Temple and Schur bounds for Fe₄ as a square with coupled diagonals

All 4 sites are Fe³⁺ (s = 5/2). H = Σ J Sᵢ·Sⱼ over 6 bonds (model values, cm⁻¹):
J = 70 on 1–3
J = 60 on 2–4
J = 25 on 1–4
J = 20 on 1–2, 2–3, 3–4
Bound E(S), the lowest energy of total spin S, and find the ground state's spin.

Bounds are rounded outwards (lower ones down, upper ones up), and the squared elements w and the terms of Schur's sum are rounded up. Errors and differences come from the printed numbers.

With S(…) summing spins, H is H₀ = 70 S₁·S₃ + 60 S₂·S₄ + 20 S(1,3)·S(2,4) plus V = 5 S₁·S₄. If S(1,3) and S(2,4) have spins a and b, H₀ has Kambe's levels ε = 25 a(a+1) + 20 b(b+1) + 10 S(S+1) − 1137.5. Also 5 S₁·S₄ ≥ −5×(5/2)×(5/2 + 1) = −43.75.

By Weyl, a sector's nth level is at least its nth ε − 43.75; ρ is this bound for n = 2. Its first Kambe state has ⟨H⟩ = η ≥ E, where each bond of V adds J × projection factors × the dot product of the groups it joins. V's squared elements w to other states follow from 6j symbols, and only nonzero ones are listed. Temple gives E ≥ η − Σw/(ρ − η) if η < ρ. The Schur complement gives E ≥ L if L < ρ and Σ w/(ε − 43.75 − L) ≤ η − L.

S = 0, 6 multiplets: (a, b) = (0, 0) at ε = −1137.5, (1, 1) at −1047.5, (2, 2) at −867.5, (3, 3) at −597.5, …
  η = −1137.5 + 0 = −1137.5, and ρ = −1091.25.
  To (1, 1) at −1047.5: w = 5²×1225/48 < 638.03
  Temple: E ≥ −1137.5 − 638.03/46.25 ≥ −1151.30.
  Schur: L = −1148.63 works, as 638.03/57.38 ≤ 11.1194 ≤ 11.13.

S = 1, 15 multiplets: (a, b) = (0, 1) at ε = −1077.5, (1, 0) at −1067.5, (1, 1) at −1027.5, (1, 2) at −947.5, …
  η = −1077.5 + 0 = −1077.5, and ρ = −1111.25.
  To (1, 0) at −1067.5: w = 5²×1225/144 < 212.68
  To (1, 1) at −1027.5: w = 5²×35/24 < 36.459
  To (1, 2) at −947.5: w = 5²×140/9 < 388.89
  Temple fails, as η ≥ ρ.
  Schur: L = −1117.19 works, as 212.68/5.94 + 36.459/45.94 + 388.89/125.94 ≤ 35.8048 + 0.7937 + 3.0879 = 39.6864 ≤ 39.69.

Diagonalization certifies −1144.3761 ≤ E(0) ≤ −1144.3760. Errors from that upper end, relative to η − E ≈ −1137.5 + 1144.376 = 6.876, with Schur and Ritz keeping the lowest Kambe states exactly:
  Weyl: ≥ −1181.25 (536%)
  Temple: ≥ −1151.30 (101%)
  1 state: ≥ −1148.63 (62%), ≤ −1137.5 (100%)
  2 states: ≥ −1144.393 (0.25%), ≤ −1144.26 (1.7%)
  3 states: ≥ −1144.3761 (<0.01%), ≤ −1144.3758 (<0.01%)
With the true second level, about −1045.571, in place of ρ, Temple's formula would give −1137.5 − 638.03/91.929 ≈ −1144.440, an error of 0.93%.

For other spins Weyl gives E(2) ≥ −1031.25 from (1, 1), E(3) ≥ −891.25 from (1, 2), E(4) ≥ −711.25 from (2, 2), and no less for the rest. So S = 0 is lowest, by between −1117.19 + 1144.376 = 27.186 and −1077.5 + 1144.3761 = 66.8761 cm⁻¹.